Raising a lower bound a few operators at a time: one Cl–F σ bond and one unpaired electron of ClF⁺ at 1.60 Å

ClF⁺, with its nuclei 1.60 Å apart along z. We keep 3 electrons in 3 localized ROHF/cc-pVDZ orbitals of the doublet, and freeze the other 22. Filled in the mean field: 1 = σ(Cl–F). Half filled: 2 = p(Cl). Empty: 3 = σ*(Cl–F).

Let a_p and b_p remove an up and a down electron from orbital p, and E_pq = a_p†a_q + b_p†b_q. Then H = Σ h_pq E_pq + ½ Σ (pq|rs) (E_pq E_rs − δ_qr E_ps) is defined by these rounded integrals, with h_pq = h_qp and (pq|rs) = (qp|rs) = (rs|pq). Any others are set to zero. That can drop small repulsion integrals, apart from their mean field, which we add to h. With that and the rounding, this H is only a model of the active space. Energies are in millihartree.
h11 = −2521, h22 = −1803, h33 = −1689, h13 = 56
(11|11) = 752, (11|22) = 434, (11|33) = 614, (22|22) = 550, (22|33) = 441, (33|33) = 559
(12|12) = 13, (13|13) = 186, (23|23) = 24
(11|13) = −119, (22|13) = 70, (33|13) = −74
(12|23) = 14

E₀ is the lowest energy of this finite-basis H for N↑ = 2 up and N↓ = 1 down electrons. Write u_p = a_p†a_p and d_p = b_p†b_p for the occupations. ⟨H⟩ is linear in the moments, the expectation values of normal-ordered products, which make up the reduced density matrices (RDMs). As H is real, we can take the state to be real, so that a product and its adjoint have the same moment. Minimizing ⟨H⟩ over all values of the moments that meet a chosen set of necessary conditions is a semidefinite program, and gives a lower bound (the variational 2-RDM method, or bootstrap).

The N-representability conditions that we impose are:
- Sum rules: ⟨(N↑ − 2)X⟩ = ⟨(N↓ − 1)X⟩ = 0, where X is 1, a_p†a_q or b_p†b_q.
- Box bounds: a product of occupations has a moment between 0 and 1, and any other moment is within ±0.5.
- ⟨A†A⟩ ≥ 0 for each single operator A that is a product of one or two creators or annihilators.
- The square O†O has ⟨O†O⟩ ≥ 0 for every real combination O of the operators in a chosen basis, so that their moment matrix ⟨A†B⟩ is positive semidefinite. It has a block for each way of changing N↑ and N↓: a†a (with b†b and 1), a†b, b†a, aa, ba, bb, a†a†, a†b†, b†b†, a, b, a† and b†. Complete blocks give the P (pair), Q (hole pair) and G (particle–hole) conditions.

This H is small enough to diagonalize, so we do that first. To make a trial state, we take the main kets of the exact lowest state, and optimize and round their amplitudes. This trial state, which we don't normalize, gives an upper bound. In its kets, pq creates the singlet pair a_p†b_q† + a_q†b_p†, pp creates a_p†b_p†, and a lone p creates a_p†.
ψ = 500|11 2⟩ − 62|33 2⟩ − 14|12 3⟩ − 4|13 2⟩
Its energy is U ≈ −5261.823, and its correlation energy, counted from its first ket, is 24. The orbitals hold 1.97, 1.00 and 0.03 electrons. By the gap we mean U minus the lower bound, and by a gain or loss a rise or fall of the lower bound. We also solve with complete blocks beforehand, and use that bound and E₀ to judge our progress and decide when to stop.

We start with an empty basis. The bound is then −6202.

At each step we look for single operators or small groups that would rule out the current minimizer, and shortlist them, mainly by cheap estimates that use ψ. We try each candidate by solving again, and keep the one that raises the bound most per operator. Those that we show or work through are picked afterwards: the winner, and a sample that favours large gains and violations. Choices are made before rounding, and ties or very near ties are broken arbitrarily. Gains, losses and computed bounds follow from the rounded gaps, so a very small gain or loss shows as zero. Moments, matrix entries, weights and other diagnostics are each rounded from unrounded values, so they can disagree in the last digits, or show as zero when small. Numbers are computed in floating point unless they are called proved. Proved bounds are rounded outwards, and the windows between them come from the printed numbers, as do percentages. By the minimizer we mean the optimal moments, taken near their analytic centre if they aren't unique.

The dual solution is a certificate: it writes ⟨H⟩ as the bound plus nonnegative terms, such as weighted squares. A term's slack is its value in ψ, so the slacks add up to the gap and show where the bound, or ψ, falls short. In a tight certificate, an operator's square can therefore have a large weight only if the operator nearly annihilates ψ. A certificate's split into squares isn't unique, so squares that we quote in different places can come from different splits.

Step 1. The gap is 940. We try 22 candidates, and show 7.
Terms with most slack, taking at most one from each block: 372(0.5 + ⟨a1†b3†b1a3⟩) has 186; 309(0.5 + ⟨d2a1†a3⟩) has 154; 372(0.5 + ⟨a1†b1†b3a3⟩) has 141.
(a) The minimizer has ⟨a1†a3⟩ = −0.5 (0.02 in ψ; coefficient 112 in ⟨H⟩, counting every term with this moment) and ⟨d1a1†a3⟩ = 0.5 (0.02 in ψ; coefficient −238 in ⟨H⟩). For A = a3†b1†, B = a1†b1† and C = a1†b3†,
⟨A†A⟩ = 1 − ⟨u3⟩ − ⟨d1⟩ + ⟨u3d1⟩ = 0
⟨A†B⟩ = −⟨a1†a3⟩ + ⟨d1a1†a3⟩ = 1, ⟨B†B⟩ = 1 − ⟨u1⟩ − ⟨d1⟩ + ⟨u1d1⟩ = 0
⟨A†C⟩ = ⟨a1†b3†b1a3⟩ = −0.5, ⟨B†C⟩ = −⟨b1†b3⟩ + ⟨u1b1†b3⟩ = 0.25, ⟨C†C⟩ = 1 − ⟨u1⟩ − ⟨d3⟩ + ⟨u1d3⟩ = 0
So O = A − 0.9B + 0.6C has ⟨O†O⟩ = −2.7, against 0.01 in ψ.
Adding a1†b1†, a1†b3† and a3†b1† would constrain ⟨a1†b3†b1a3⟩, ⟨u1b1†b3⟩, ⟨d1a1†a3⟩ and ⟨a1†a3⟩, whose box-bound terms have slack 186 + 92 + 33 + 14 = 325. They gain 353.
(b) The minimizer has ⟨a1†b3†b1a3⟩ = −0.5 (0.00 in ψ; coefficient 372 in ⟨H⟩), ⟨d1⟩ = 1, ⟨d3⟩ = 0, ⟨u1d1⟩ = 1 and ⟨u3d3⟩ = 0. For O = a1†b1 − a3†b3,
⟨O†O⟩ = [⟨d1⟩ − ⟨u1d1⟩] + [⟨d3⟩ − ⟨u3d3⟩] + 2⟨a1†b3†b1a3⟩ = 0.00 + 0.00 − 1.00 = −1.00, against less than 0.01 in ψ.
Adding a1†b1 and a3†b3 would constrain ⟨a1†b3†b1a3⟩, whose box-bound term has slack 186. They gain 186.
Gains from other candidates: a1†a3, u2 and b1†b3 → 308; b1†a1 and b1†a3 → 76; b1†a1 and b3†a3 → 186; b3a1 and b1a3 → 186; a1†b1† and a3†b1† → 76.
We keep a1†b1†, a1†b3† and a3†b1†. Since a1†b1† puts an electron into the nearly full σ(Cl–F), it nearly annihilates ψ, and its square averages to only 0.015 there. The new certificate has a1†b1† in the square of a1†b1† − 0.79 a1†b3† − 0.53 a3†b1†, with weight 231.

In tables, O combines the new operators, and perhaps some already in the basis, so that its square has a negative average at the minimizer.

Step 2. The gap is 587. We try 22 candidates, and show 8.
The off-diagonal moments that lower the minimizer's energy most, relative to ψ, are ⟨a1†b1†b3a3⟩ = −0.5 (−0.12 in ψ; coefficient 372 in ⟨H⟩), ⟨d1a1†a3⟩ = 0.5 (0.02 in ψ; coefficient −238 in ⟨H⟩) and ⟨u3b1†b3⟩ = 0.5 (0.00 in ψ; coefficient −148 in ⟨H⟩).
The minimizer has ⟨u3b1†b3⟩ = 0.5 (0.00 in ψ; coefficient −148 in ⟨H⟩), ⟨u3⟩ = 0, ⟨u3d1⟩ = 0 and ⟨u3d3⟩ = 0. For O = b1†a3 + b3†a3,
⟨O†O⟩ = [⟨u3⟩ − ⟨u3d1⟩] + [⟨u3⟩ − ⟨u3d3⟩] − 2⟨u3b1†b3⟩ = 0.00 + 0.00 − 1.00 = −1.00, against 0.02 in ψ.
Adding b1†a3 and b3†a3 would constrain ⟨u3b1†b3⟩, whose box-bound term has slack 138. They gain 137.
Other candidates:
add | O | ⟨O†O⟩ | in ψ | gain
a1†a3, d3 | a1†a3 − d3 | −1.0 | 0.03 | 144
a3†a1, b1†b3 | b1†b3 + 0.4 a3†a1 | −0.24 | 0.075 | 133
u3, b1†b3 | u3 − b1†b3 | −1.0 | 0.04 | 137
a1†b3, a3†b3 | a1†b3 + a3†b3 | −1.0 | 0.01 | 144
b1a3, b3a3 | b1a3 − b3a3 | −1.0 | 0.02 | 137
a2†b2† | a1†b1† + a2†b2† | −1.0 | 0.02 | 41
a3†b3† | a1†b1† + 0.4 a3†b3† | −0.24 | 0.075 | 166
We keep a3†b3†, which puts a pair into σ*(Cl–F). To see why a1†b1† and a3†b3† go together, note that a1†b1†|33 2⟩ = a3†b3†|11 2⟩. These kets have amplitudes −62 and 500 in ψ, so they cancel in a1†b1† + 0.12 a3†b3†. Its square averages to 0.00002 in ψ, against 0.015 for a1†b1† alone. The new certificate has a3†b3† in the square of a1†b1† − 0.15 a3†b1† + 0.14 a3†b3† − 0.13 a1†b3†, with weight 1302, and its cross terms with a3†b3† supply all of the coefficient 372 of ⟨a1†b1†b3a3⟩ in ⟨H⟩.

Step 3. The gap is 421. We try 22 candidates, and show 10.
Terms with most slack: 239(0.5 − ⟨d3a1†a3⟩) has 119; 232(0.5 − ⟨u3b1†b3⟩) has 117.
(a) The minimizer has ⟨d3a1†a3⟩ = 0.5 (0.00 in ψ; coefficient −148 in ⟨H⟩), ⟨u1d3⟩ = 0 and ⟨u3d3⟩ = 0. For O = b3a1 − b3a3,
⟨O†O⟩ = ⟨u1d3⟩ + ⟨u3d3⟩ − 2⟨d3a1†a3⟩ = 0.00 + 0.00 − 1.00 = −1.00, against 0.01 in ψ.
Adding b3a1 and b3a3 would constrain ⟨d3a1†a3⟩, whose box-bound term has slack 119. They gain 141.
(b) The minimizer has ⟨b1†b3⟩ = 0.50 (−0.01 in ψ; coefficient 112 in ⟨H⟩), ⟨d1⟩ = 0.98, ⟨d3⟩ = 0, ⟨u2d1⟩ = 0.98, ⟨u2d3⟩ = 0 and ⟨u2b1†b3⟩ = 0.00. For O = a2†b1 − a2†b3,
⟨O†O⟩ = [⟨d1⟩ − ⟨u2d1⟩] + [⟨d3⟩ − ⟨u2d3⟩] − 2[⟨b1†b3⟩ − ⟨u2b1†b3⟩] = 0.00 + 0.00 − 1.00 = −1.00, against 0 in ψ.
Adding a2†b1 and a2†b3 gains 137.
(c) The minimizer has ⟨a1†b2†b1a2⟩ = −0.5 (0.00 in ψ; coefficient 26 in ⟨H⟩) and ⟨a1†b2†b3a2⟩ = −0.5 (0.00 in ψ; coefficient 28 in ⟨H⟩). For A = a1†b2†, B = a2†b1†, C = a2†b3† and D = a3†b2†,
⟨A†A⟩ = 1 − ⟨u1⟩ − ⟨d2⟩ + ⟨u1d2⟩ = 0
⟨A†B⟩ = ⟨a1†b2†b1a2⟩ = −0.5, ⟨B†B⟩ = 1 − ⟨u2⟩ − ⟨d1⟩ + ⟨u2d1⟩ = 0
⟨A†C⟩ = ⟨a1†b2†b3a2⟩ = −0.5, ⟨B†C⟩ = −⟨b1†b3⟩ + ⟨u2b1†b3⟩ = −0.50, ⟨C†C⟩ = 1 − ⟨u2⟩ − ⟨d3⟩ + ⟨u2d3⟩ = 0
⟨A†D⟩ = −⟨a1†a3⟩ + ⟨d2a1†a3⟩ = −1.00, ⟨B†D⟩ = ⟨a2†b1†b2a3⟩ = −0.5, ⟨C†D⟩ = ⟨a2†b3†b2a3⟩ = −0.5, ⟨D†D⟩ = 1 − ⟨u3⟩ − ⟨d2⟩ + ⟨u3d2⟩ = 0.98
So O = A + 0.8B + 0.8C + 0.7D has ⟨O†O⟩ = −4.3, against 0.43 in ψ.
Adding a1†b2†, a2†b1†, a2†b3† and a3†b2† would constrain ⟨a2†b3†b2a3⟩, ⟨a1†a3⟩, ⟨a1†b2†b3a2⟩, ⟨a2†b1†b2a3⟩ and ⟨a1†b2†b1a2⟩, whose box-bound terms have slack 24 + 15 + 14 + 13 + 13 = 79. They gain 317.
Gains from other candidates: a1†a3 and d3 → 139; a3†a1 and d3 → 101; u3 and b1†b3 → 135; u3 and b3†b1 → 74; a1†b3 and a3†b3 → 141; b1a3 and b3a3 → 137; a2†b2† → 64.
We keep a1†b2†, a2†b1†, a2†b3† and a3†b2†.

Step 4. The gap is 103.7. We try 22 candidates, and show 6.
Terms with most slack: 48(0.5 + ⟨a2†b2†b3a3⟩) has 24; the square of a1†b3† − 0.77 a1†b1† − 0.39 a3†b3† − 0.11 a3†b1† with weight 214 has 21.
Off the diagonal, the energy is lowered most by ⟨d2a1†a3⟩ = −0.21 (0.00 in ψ; coefficient 140 in ⟨H⟩), ⟨d3a1†a3⟩ = 0.19 (0.00 in ψ; coefficient −148 in ⟨H⟩) and ⟨u1b1†b3⟩ = 0.10 (−0.01 in ψ; coefficient −238 in ⟨H⟩).
The minimizer has ⟨a2†b2†b3a3⟩ = −0.5 (0.00 in ψ; coefficient 48 in ⟨H⟩), ⟨u2d2⟩ = 0.04 and ⟨u3d3⟩ = 0. For O = b2a2 + b3a3,
⟨O†O⟩ = ⟨u2d2⟩ + ⟨u3d3⟩ + 2⟨a2†b2†b3a3⟩ = 0.04 + 0.00 − 1.00 = −0.96, against 0.02 in ψ.
Adding b2a2 and b3a3 would constrain ⟨a2†b2†b3a3⟩, whose box-bound term has slack 24. They gain 23.6.
Other candidates:
add | O | ⟨O†O⟩ | in ψ | gain
a1†b2, a2†b3 | a1†b2 − a2†b3 | −1.0 | 0 | 14.0
a2†b1, a2†b3, a3†b2 | a3†b2 − 0.7 a2†b1 − 0.7 a2†b3 | −1.4 | 0 | 37.9
a2†b3, a3†b2 | a2†b3 − a3†b2 | −1.0 | 0 | 24.0
b1†a2, b2†a3, b3†a2 | b2†a3 − 0.9 b1†a2 − 0.4 b3†a2 | −1.2 | 0.19 | 29.3
a2†b2† | a2†b2† + 0.7 a1†b1† + 0.7 a1†b3† | −1.4 | 0.01 | 61.0
We keep a2†b2†, which puts a pair into p(Cl).

If a square averages to −v at the minimizer, forcing it up to zero should raise the bound by about kv²/2, where k is its stiffness. A new operator often gains more than that, since it allows other squares too. One extra solve gives the stiffness of every square: 1/k = gᵀ(∇²Φ)⁻¹g, where g is the gradient of that average with respect to the independent moments, and Φ = −μ Σ log det is the interior-point solver's barrier, summed over the blocks and scalar inequalities, at the central path's point with μ = gap/200. These estimates can be a poor guide, so we leave them out at steps where box bounds account for much of the gap, and out of a step's table, or its set of worked examples, if that has an estimate far above the gap.

Step 5. The gap is 42.7. We try 22 candidates, and show 10.
Terms with most slack: the square of a1†b3† − 0.77 a1†b1† − 0.43 a3†b3† − 0.33 a2†b2† + … with weight 191 has 23.
(a) The minimizer has ⟨d3a1†a3⟩ = 0.18 (0.00 in ψ; coefficient −148 in ⟨H⟩), ⟨u3⟩ = 0.07, ⟨d3⟩ = 0 and ⟨u1u3⟩ = 0.02. For O = d3 − 0.9 a1†a3,
⟨O†O⟩ = ⟨d3⟩ + 0.81[⟨u3⟩ − ⟨u1u3⟩] − 1.8⟨d3a1†a3⟩ = 0.00 + 0.04 − 0.32 = −0.28, against 0.026 in ψ.
Adding a1†a3 and d3 would give the enlarged matrix the lowest eigenvalue −0.16, whose eigenvector's square has stiffness 2900, which suggests a gain of 37. They gain 30.0.
(b) The minimizer has ⟨u1d3⟩ = 0 and ⟨u3d3⟩ = 0. For O = a1†b3 + a3†b3,
⟨O†O⟩ = [⟨d3⟩ − ⟨u1d3⟩] + [⟨d3⟩ − ⟨u3d3⟩] − 2⟨d3a1†a3⟩ = 0.00 + 0.00 − 0.36 = −0.36, against 0.013 in ψ.
Adding a1†b3 and a3†b3 would give eigenvalue −0.18 and stiffness 2000, so we expect 32. They gain 33.0.
(c) The minimizer has ⟨a2†b3†b2a3⟩ = −0.12 (0.00 in ψ; coefficient 48 in ⟨H⟩), ⟨d2⟩ = 0.04, ⟨u2d2⟩ = 0.04 and ⟨a1†b2†b3a2⟩ = 0.02. For O = a3†b3 + 0.8 a1†b3 − 0.5 a2†b2,
⟨O†O⟩ = [⟨d3⟩ − ⟨u3d3⟩] + 0.64[⟨d3⟩ − ⟨u1d3⟩] + 0.25[⟨d2⟩ − ⟨u2d2⟩] − 1.6⟨d3a1†a3⟩ + ⟨a2†b3†b2a3⟩ + 0.8⟨a1†b2†b3a2⟩ = 0.00 + 0.00 + 0.00 − 0.29 − 0.12 + 0.02 = −0.39, against 0.006 in ψ.
Adding a1†b3, a2†b2 and a3†b3 would give eigenvalue −0.21 and stiffness 2200, so we expect 49, except that a gain can't exceed the gap. They gain 37.1.
Gains from other candidates: a1†a3, d2 and d3 → 31.1; a1†a3, b3†b1 and d3 → 32.6; a2†a3 and b2†b3 → 3.4; a1†b2 and a3†b2 → 30.9; a1†b3 and a3†b1 → 3.6; b1a1 and b3a3 → 3.4; b3a1 and b3a3 → 33.0.
We keep a1†b3 and a3†b3.

Step 6. The gap is 9.65. We try 15 candidates.
Slack in each block or other part of the certificate, leaving out any that rounds to zero: single operators 0.3, a†b 1.1, a†b† 8.3.
Terms with most slack: the square of a1†b1† + a2†b2† + 0.72 a3†b1† + 0.33 a1†b3† + … with weight 120 has 4.1; the square of a3†b3 + 0.65 a1†b3 with weight 212 has 1.1.
Off the diagonal, the energy is lowered most by ⟨u1b1†b3⟩ = 0.020 (−0.008 in ψ; coefficient −238 in ⟨H⟩), ⟨a2†b3†b2a3⟩ = −0.13 (0.00 in ψ; coefficient 48 in ⟨H⟩), ⟨a2†b2†b3a3⟩ = −0.13 (0.00 in ψ; coefficient 48 in ⟨H⟩) and ⟨a1†b1†b3a3⟩ = −0.138 (−0.122 in ψ; coefficient 372 in ⟨H⟩).
As a check, we then solve for each operator not yet in block a†b, with these gains: a1†b1 → 1.33; a1†b2 → 0.00; a2†b1 → 0.00; a2†b2 → 4.03; a2†b3 → 0.00; a3†b1 → 3.67; a3†b2 → 0.00.
The best of these is also the best of our candidates. We keep a2†b2, which flips the spin in p(Cl).

Step 7. The gap is 5.62. We try 11 candidates, and show 7.
(a) The minimizer has ⟨d3⟩ = 0.006 (0.015 in ψ), ⟨a1†b1†b3a3⟩ = −0.141 (−0.122 in ψ; coefficient 372 in ⟨H⟩), ⟨d1⟩ = 0.98, ⟨u1d3⟩ = 0.002 and ⟨u3d1⟩ = 0.01. For O = a1†b3 − 0.1 a3†b1,
⟨O†O⟩ = [⟨d3⟩ − ⟨u1d3⟩] + 0.01[⟨d1⟩ − ⟨u3d1⟩] + 0.2⟨a1†b1†b3a3⟩ = 0.0040 + 0.0097 − 0.0282 = −0.0145, against 0.0006 in ψ.
Adding a3†b1 would give eigenvalue −0.018 and stiffness 16000, so we expect 2.6. It gains 3.93.
(b) The minimizer has ⟨a2†b2†b3a3⟩ = −0.07 (0.00 in ψ; coefficient 48 in ⟨H⟩). For A = a2†b3 and B = a3†b2,
⟨A†A⟩ = ⟨d3⟩ − ⟨u2d3⟩ = 0
⟨A†B⟩ = −⟨a2†b2†b3a3⟩ = 0.070, ⟨B†B⟩ = ⟨d2⟩ − ⟨u3d2⟩ = 0.00
So O = A − B has ⟨O†O⟩ = −0.14, against 0 in ψ.
Adding a2†b3 and a3†b2 would give eigenvalue −0.070 and stiffness 680, so we expect 1.7. They gain 1.47, though neither helps alone.
(c) The minimizer has ⟨u1⟩ = 0.98, ⟨u1u3⟩ = 0.01 and ⟨d1d3⟩ = 0. For O = b1†b3 + 0.1 a3†a1,
⟨O†O⟩ = [⟨d3⟩ − ⟨d1d3⟩] + 0.01[⟨u1⟩ − ⟨u1u3⟩] + 0.2⟨a1†b1†b3a3⟩ = 0.0060 + 0.0097 − 0.0282 = −0.0125, against 0.0006 in ψ.
Adding a3†a1 and b1†b3 would give eigenvalue −0.014 and stiffness 16000, so we expect 1.6. They gain 1.85.
Gains from other candidates: a2†a3 and b3†b2 → 1.31; a1†b1 → 1.52; b1a1 and b3a3 → 2.36; b2a2 and b3a3 → 1.11.
We keep a3†b1, which moves an electron from σ(Cl–F) to σ*(Cl–F) and flips its spin. Note that a1†b3|33 2⟩ = −a3†b1|11 2⟩. These kets have amplitudes −62 and 500 in ψ, so they cancel in a1†b3 − 0.12 a3†b1. Its square averages to 0.00002 in ψ, against 0.015 for a1†b3 alone. The new certificate has a3†b1 in the square of a1†b3 + 0.12 a3†b3 − 0.12 a3†b1 + …, with weight 835, and its cross terms with a3†b1 supply 205 of the coefficient 372 of ⟨a1†b1†b3a3⟩ in ⟨H⟩.

Step 8. The gap is 1.686. We try 12 candidates, and show 6.
(a) The minimizer has ⟨a1†b1†b2a2⟩ = 0.009 (0.000 in ψ; coefficient 26 in ⟨H⟩), ⟨d1⟩ = 0.984, ⟨d2⟩ = 0.001, ⟨u1d2⟩ = 0.001 and ⟨u2d1⟩ = 0.978. For O = a1†b2 + 0.7 a2†b1,
⟨O†O⟩ = [⟨d2⟩ − ⟨u1d2⟩] + 0.49[⟨d1⟩ − ⟨u2d1⟩] − 1.4⟨a1†b1†b2a2⟩ = 0.0000 + 0.0029 − 0.0126 = −0.0097, against 0 in ψ.
Adding a1†b2 and a2†b1 would give eigenvalue −0.0069 and stiffness 130000, so we expect 3.1, except that a gain can't exceed the gap. They gain 1.674, though neither helps alone.
(b) The minimizer has ⟨a2†b2†b3a3⟩ = −0.07 (0.00 in ψ; coefficient 48 in ⟨H⟩), ⟨d3⟩ = 0.02, ⟨u2d3⟩ = 0.02 and ⟨u3d2⟩ = 0.00. For O = a2†b3 − a3†b2,
⟨O†O⟩ = [⟨d3⟩ − ⟨u2d3⟩] + [⟨d2⟩ − ⟨u3d2⟩] + 2⟨a2†b2†b3a3⟩ = 0.000 + 0.001 − 0.140 = −0.139, against 0 in ψ.
Adding a2†b3 and a3†b2 would give eigenvalue −0.075 and stiffness 630, so we expect 1.8, except that a gain can't exceed the gap. They gain 1.674, though neither helps alone.
(c) The minimizer has ⟨u3⟩ = 0.02, ⟨u2u3⟩ = 0.02 and ⟨d2d3⟩ = 0. For O = a2†a3 + b3†b2,
⟨O†O⟩ = [⟨u3⟩ − ⟨u2u3⟩] + [⟨d2⟩ − ⟨d2d3⟩] + 2⟨a2†b2†b3a3⟩ = 0.000 + 0.001 − 0.140 = −0.139, against 0.002 in ψ.
Adding a2†a3 and b3†b2 would give eigenvalue −0.071 and stiffness 760, so we expect 1.9, except that a gain can't exceed the gap. They gain 1.632.
Gains from other candidates: a1†b2 and a2†b3 → 0.236; b3a1 and b2a2 → 0.235; b2a2 and b3a3 → 1.654.
We keep a1†b2 and a2†b1. Since a1†b2 puts an electron into the nearly full σ(Cl–F), it nearly annihilates ψ, and its square averages to about 0 there. The new certificate has a1†b2 in the square of a1†b2 + 0.76 a2†b1, with weight 235.

With 15 operators added, the bound is −5261.835 and the gap is 0.012. We stop here, because little is left to gain in this way.

To judge what completing one block would gain, we can add up kv²/2 over the negative eigenvectors that it would have at the last minimizer:
block | lowest eigenvalue | Σ kv²/2 | gain
a†a | −0.00014 | 0.027 | 0.010
a†b | −0.00057 | 0.020 | 0.010
b†a | 0 | 0 | 0.000
aa | 0.0008 | 0 | 0.000
ba | −0.00014 | 0.008 | 0.010
bb | 0 | 0 | 0.000
a†a† | 0 | 0 | 0.000
b†b† | 0.0008 | 0 | 0.000
Completing every block, which gives all of P, Q and G, would leave a gap of 0.002. Adding the T1 and T2 conditions as well, ⟨O†O + OO†⟩ ≥ 0 for every cubic O, would leave 0.002.

To see which of the first 7 choices still matter, we take each out of the final basis in turn:
operators | gain when added | loss if removed now
a1†b1†, a1†b3†, a3†b1† | 353 | 452
a3†b3† | 166 | 28.50
a1†b2†, a2†b1†, a2†b3†, a3†b2† | 317 | 151.2
a2†b2† | 61.0 | 52.0
a1†b3, a3†b3 | 33.0 | 42.7
a2†b2 | 4.03 | 2.599
a3†b1 | 3.93 | 5.48

For a proof in whole numbers, we take the conditions that we chose, and leave out operators or split blocks wherever that loses little. We then search for whole numbers near their sum-of-squares certificate for 20⟨H⟩, by lattice reduction and simulated annealing. Each Gram matrix Z below is given by its lower triangle. It is positive semidefinite, since in Gaussian elimination every pivot is positive, and so Σ Z_AB ⟨A†B⟩ ≥ 0.

a1†b2: 5282
a2†b1: 3358 2186
Pivots: 5282, 51

a1†b3: 22518
a3†b3: 3006 4085
a2†b2: −126 −399 1175
a3†b1: −2762 −331 −18 340
Pivots: 22518, 3684, 1135, 0.06

a1†b3†: 14112
a3†b1†: 3720 9927
a1†b1†: −1040 −3773 7378
a2†b2†: 280 280 3618 3030
a3†b3†: 133 −471 958 480 130
Pivots: 14112, 8946, 5933, 688, 0.16

a2†b1†: 8648
a2†b3†: 2740 1097
a1†b2†: 260 154 32
a3†b2†: 262 81 7 8
Pivots: 8648, 229, 1.8, 0.01

Single squares, with |O|² = O†O: 7041|a2†b3|²
Sum rules: (N↑ − 2)(−19488 + 4333 u1 + 2240 a1†a3 + 4107 u2 + 4227 u3 + 2585 d1 − 2680 b1†b3 + 8812 d2 + 15131 d3) + (N↓ − 1)(−21823 + 5077 u1 + 2786 a1†a3 − 367 u2 − 3581 d1 + 2240 b1†b3 − 3832 d2 − 3687 d3)
Subtract the averages of all these from 20⟨H⟩. For example, these coefficients of 20⟨H⟩ split as follows:
⟨a1†a3⟩: 2240 = 7266 (a†b†) − 5026 (sum rules)
⟨u1b1†b3⟩: −4760 = −2080 (a†b†) − 2680 (sum rules)
⟨u2a1†a3⟩: 2240 = 2240 (sum rules)
⟨d1a1†a3⟩: −4760 = −7546 (a†b†) + 2786 (sum rules)
⟨a1†b1†b3a3⟩: 7440 = 5524 (a†b) + 1916 (a†b†)
The remainder is −105161 − 57⟨u2⟩ − 20⟨u1u2⟩ + 41⟨u1d2⟩ + 478⟨u1d3⟩ + 6⟨u2u3⟩ + 700⟨u2d2⟩ + 108⟨u3d1⟩ + 4⟨u3d3⟩ + 15833⟨d1d2⟩ + 15828⟨d1d3⟩ + 15859⟨d2d3⟩, which by the box bounds is at least −105238.
So E₀ ≥ −105238/20. The computed bound was −5261.835, so this shorter proof gives up 0.065.

With the trial state, we have proved −5261.900 ≤ E₀ ≤ −5261.822, a window of 0.078, or 0.33% of ψ's correlation energy. Our earlier diagonalization gave E₀ ≈ −5261.825, so the lower bound is off by 0.075 and the upper by 0.003.